Stark shift of ethylstannane at 150 kV/cm

Treat ethylstannane (SMILES C[CH2][SnH3]) as a rigid rotor with principal axes a, b and c, ignoring nuclear spin. Its calculated dipole (B3LYP/def2-SVPD) is 0.9 D along the a axis and 0.33 D along the b axis. With no angular momentum about the field, a state is a function of the field's direction n = (x, y, z) in the frame (a, b, c). In GHz, with its rounded rotational constants, a coupling of 0.5034 per D·kV/cm and L = −i n×∇ on the unit sphere,

H = 20.5 L_x² + 2.74 L_y² + 2.59 L_z² − 68x − 24.9y.

Bound its lowest eigenvalue E, and how well 150 kV/cm orients the dipole. All claims are about this model, not about experiment.

Bounds, including derived ones and any figure marked "at least", are rounded outwards (lower ones down, upper ones up), and the field term's minimum is rounded down. Gaps and percentages come from the printed bounds.

The field term alone gives E ≥ −72.4156. To use the kinetic energy, take Barta's bound E ≥ min Hψ/ψ with ψ = exp(k·n). The linear part of this local energy is (5.33k_x − 68)x + (23.09k_y − 24.9)y, when k_z = 0, and the rest is −20.5(n×k)_x² − 2.74(n×k)_y² − 2.59(n×k)_z². Cancelling the linear part, with k ≈ (12.8, 1.08, 0), proves E ≥ −470, worse than before. The better choice k = (3, 0.6, 0) has

Hψ/ψ ≈ −52.01x − 11.046y − 0.932x² + 9.324xy − 23.31y² − 32.04z².

Add 32.05(x² + y² + z² − 1), which is zero, and complete the squares:

31.12(x + 0.1498y − 0.8357)² + 8.042(y − 0.2023)² + 0.01z² − 54.112.

Done in exact fractions, this gives E ≥ −54.12.

From above, k = (3.4, 0.66, 0) has |⟨n⟩| = coth 2|k| − 1/(2|k|) = 0.8556379, with |k| = 3.463466, and energy (0.8556379/3.463466)(2.665·3.4² + 11.545·0.66² − 68·3.4 − 24.9·0.66). Hence E ≤ −52.323.

For a convergent ladder, keep the spherical harmonics up to J, and within the rest replace the field term by its minimum, about −72.4156. That lowers H and leaves only shell J + 1 coupled; higher shells lie above 2.59(J + 2)(J + 3) − 72.4156. At J = 0 the coupled levels solve E = −68²/[3(−67.09 − E)] − 24.9²/[3(−49.33 − E)], the rest of shell 1 lies at −49.18, and the bound is the least of all these.

J | lower | Ritz (upper) | gap/|E| | time
0 | −87 | 0 | 166% | 5 ms
1 | −78 | −38 | 76% | 5 ms
2 | −65 | −49 | 31% | 6 ms
3 | −53.9 | −51.8 | 4.0% | 6 ms
4 | −52.43 | −52.31 | 0.23% | 7 ms
5 | −52.3683 | −52.3629 | 0.010% | 8 ms
6 | −52.36616 | −52.36598 | 0.00034% | 10 ms
7 | −52.366100 | −52.366096 | 7.6×10⁻⁶% | 20 ms

So the exponentials miss E by 3.3% from below and 0.082% from above, and the ladder passes them at J = 3 and J = 5. Second-order perturbation theory, −(68²/5.33 + 24.9²/23.09)/3 = −298, is too low by at least 240. Harmonic libration about the field, with quanta 19.37 and 26.48, gives half their sum less 72.4156, or −49.49, too high by at least 2.8. Taken alone, the dipole along a gives [−50.322, −50.321] and the dipole along b gives [−7.5548, −7.5547]; their sum is too low by at least 5.5.

E is concave in the field, and its slope against the relative field is −√(68² + 24.9²)⟨cos⟩, for the angle between dipole and field. At 148.5 and 151.5 kV/cm it is at least −51.75469 and −52.97807, against at most −52.36609 midway. So (−51.75469 + 52.36609)/0.01 ≤ √(68² + 24.9²)⟨cos⟩ ≤ (−52.36609 + 52.97807)/0.01, and for ethylstannane ⟨cos⟩ lies in [0.84429, 0.84510]. The last Ritz state has ⟨n⟩ = (0.839, 0.165, 0), uncertified, for a dipole along (0.939, 0.344, 0). The next eigenvalue of this H, 5.33 above E without a field, lies in [−23.48576, −23.48544] by the last row's matrices, which is 28.8803 to 28.8807 above it.

Gaps and ratios use the printed bounds unless stated. Intermediate decimals and uncertified values are each rounded from full precision. The comparisons with E use the table's best bounds, which are tighter than the worked exponentials'.